A particle in a polyomino of 19 squares

· A B C · ·
D E F G H I
J K L M N ·
O P Q R S ·

A to S are unit squares. Bound the lowest eigenvalue λ of the continuum −∇² in the lettered region, with ψ = 0 on its walls. Then bound the probabilities of some well-occupied squares.

Bounds, including those on probabilities, are rounded outwards (lower ones down, upper ones up). Gaps and the probabilities' ranges come from the printed bounds.

Enlarging the region lowers λ, so the enclosing 6×4 box gives λ ≥ π²(1/36 + 1/16) ≥ 0.8910. Rounding it into a disc of the same area 19 also lowers it (Faber–Krahn), so λ ≥ 2.4048²π/19 ≥ 0.9562. Along a wall-to-wall chord of length ℓ, the kinetic energy is at least π²/ℓ² per unit probability. Summed over the axis-parallel chords through a point, 1/ℓ² is 1/36 + 1/16 = 13/144 in E, F and G; 1/25 + 1/16 = 41/400 in K, L, M, P, Q and R; 1/36 + 1/9 = 5/36 in D and H; 1/25 + 1/9 = 34/225 in J, N, O and S; 1/16 + 1/9 = 25/144 in A, B and C; 1/36 + 1 = 37/36 in I. So λ ≥ 13π²/144 ≥ 0.8910.

The inscribed 5×3 rectangle DEFGHJKLMNOPQRS gives λ ≤ 34π²/225 ≤ 1.492. A better trial state mixes the normalized ground states of two rectangles, each extended by zero: u₁ on DEFGHJKLMNOPQRS (5×3, level 1.492) and u₂ on ABCEFGKLMPQR (3×4, level 1.714). Where they overlap, (∫uᵢuⱼ, ∫∇uᵢ·∇uⱼ) is (0.807, 0.817) for u₁u₂. These are rounded to the safe side, and ψ = 10u₁ + 7u₂ has ∫ψ² ≥ 261.98 and ∫|∇ψ|² ≤ 347.566, so λ ≤ 1.327.

Hersch's method gives each shared edge its own number p, and adds p∫ψ² over that edge to the energy on one side and −p∫ψ² on the other, which changes nothing in total. Each square then separates into intervals with these Robin coefficients at their ends (∞ at walls), and λ is at least the lowest square's level. The table gives each interval's two coefficients and its ground state, with rounded constants and coordinates measured within the square, and adds up the exact levels, each rounded down.

square | x ends: ground state | y ends: ground state | level ≥
A | (∞, −0.34): sin(1.32x) | (−1.2, ∞): sinh(0.790(1−y)) | 1.738 − 0.625 = 1.113
B | (0.34, 0.32): cos(0.791x − 0.41) | (−0.83, ∞): sin(0.702(1−y)) | 0.625 + 0.492 = 1.117
C | (−0.32, ∞): sin(1.34(1−x)) | (−1.21, ∞): sinh(0.811(1−y)) | 1.783 − 0.658 = 1.125
D | (∞, −1.31): sinh(0.995x) | (−0.17, ∞): sin(1.45(1−y)) | −0.990 + 2.115 = 1.125
E | (1.31, −0.3): sin(0.677x + 0.48) | (−0.14, 1.2): cos(0.807y + 0.17) | 0.457 + 0.651 = 1.108
F | (0.3, 0.28): cos(0.744x − 0.38) | (−0.07, 0.83): cos(0.745y + 0.094) | 0.552 + 0.555 = 1.107
G | (−0.28, 1.24): sin(0.679(1−x) + 0.50) | (−0.14, 1.21): cos(0.810y + 0.17) | 0.460 + 0.655 = 1.115
H | (−1.24, 2.97): sinh(1.13(1−x) + 0.40) | (−0.04, ∞): sin(1.54(1−y)) | −1.274 + 2.386 = 1.112
I | (−2.97, ∞): sinh(2.95(1−x)) | (∞, ∞): sin(πy) | −8.726 + 9.869 = 1.143
J | (∞, −0.88): sin(0.593x) | (0.74, 0.17): cos(0.886y − 0.70) | 0.351 + 0.784 = 1.135
K | (0.88, −0.23): cos(0.605x − 0.97) | (0.74, 0.14): cos(0.867y − 0.71) | 0.366 + 0.751 = 1.117
L | (0.23, 0.22): cos(0.658x − 0.34) | (0.75, 0.07): cos(0.824y − 0.74) | 0.433 + 0.678 = 1.111
M | (−0.22, 0.83): cos(0.595x + 0.35) | (0.75, 0.14): cos(0.871y − 0.71) | 0.353 + 0.757 = 1.110
N | (−0.83, ∞): sin(0.702(1−x)) | (0.74, 0.04): cos(0.798y − 0.75) | 0.492 + 0.636 = 1.128
O | (∞, −0.87): sin(0.616x) | (∞, −0.74): sin(0.861y) | 0.380 + 0.740 = 1.120
P | (0.87, −0.21): cos(0.624x − 0.95) | (∞, −0.74): sin(0.861y) | 0.389 + 0.740 = 1.129
Q | (0.21, 0.2): cos(0.630x − 0.32) | (∞, −0.75): sin(0.845y) | 0.396 + 0.713 = 1.109
R | (−0.2, 0.87): cos(0.635x + 0.31) | (∞, −0.75): sin(0.845y) | 0.403 + 0.713 = 1.116
S | (−0.87, ∞): sin(0.616(1−x)) | (∞, −0.74): sin(0.861y) | 0.380 + 0.740 = 1.120

Hence λ ≥ 1.107, set by F. Subdividing tightens this. Each row below uses the optimal p on its grid for the lower bound, and Rayleigh–Ritz with piecewise biquadratic functions for the upper one. Graded parts grow as 1:3:5:… from both ends.

parts per side | numbers p | functions | lower | upper | gap/upper | time
1 | 28 | 57 | 1.114 | 1.154 | 3.5% | 8 ms
2 equal | 132 | 265 | 1.128 | 1.149 | 1.8% | 20 ms
4 equal | 568 | 1137 | 1.1377 | 1.1474 | 0.85% | 60 ms
8 equal | 2352 | 4705 | 1.1424 | 1.1467 | 0.37% | 0.3 s
8 graded | 2352 | 4705 | 1.1440 | 1.1464 | 0.21% | 0.2 s
16 graded | 9568 | 19137 | 1.14562 | 1.14626 | 0.056% | 0.9 s

The certificate's 1.107 closes 79% of the gap between Faber–Krahn's 0.9562 and the upper bound 1.14626.

Add a potential ±v where the ground state has probability P. As a trial state it gives λ(±v) ≤ λ ± vP, so with λ ≤ 1.14626, Hersch's lower bounds on λ(+v) and λ(−v) confine P.

place | v | λ(+v) ≥ | λ(−v) ≥ | proved range of P | best trial state
L | 0.2 | 1.18205 | 1.10671 | 17.8% to 19.8% | 18.9%
F | 0.2 | 1.17653 | 1.11208 | 15.1% to 17.1% | 16.1%
M | 0.2 | 1.16853 | 1.11998 | 11.1% to 13.2% | 12.1%
K | 0.2 | 1.16804 | 1.12049 | 10.8% to 12.9% | 11.9%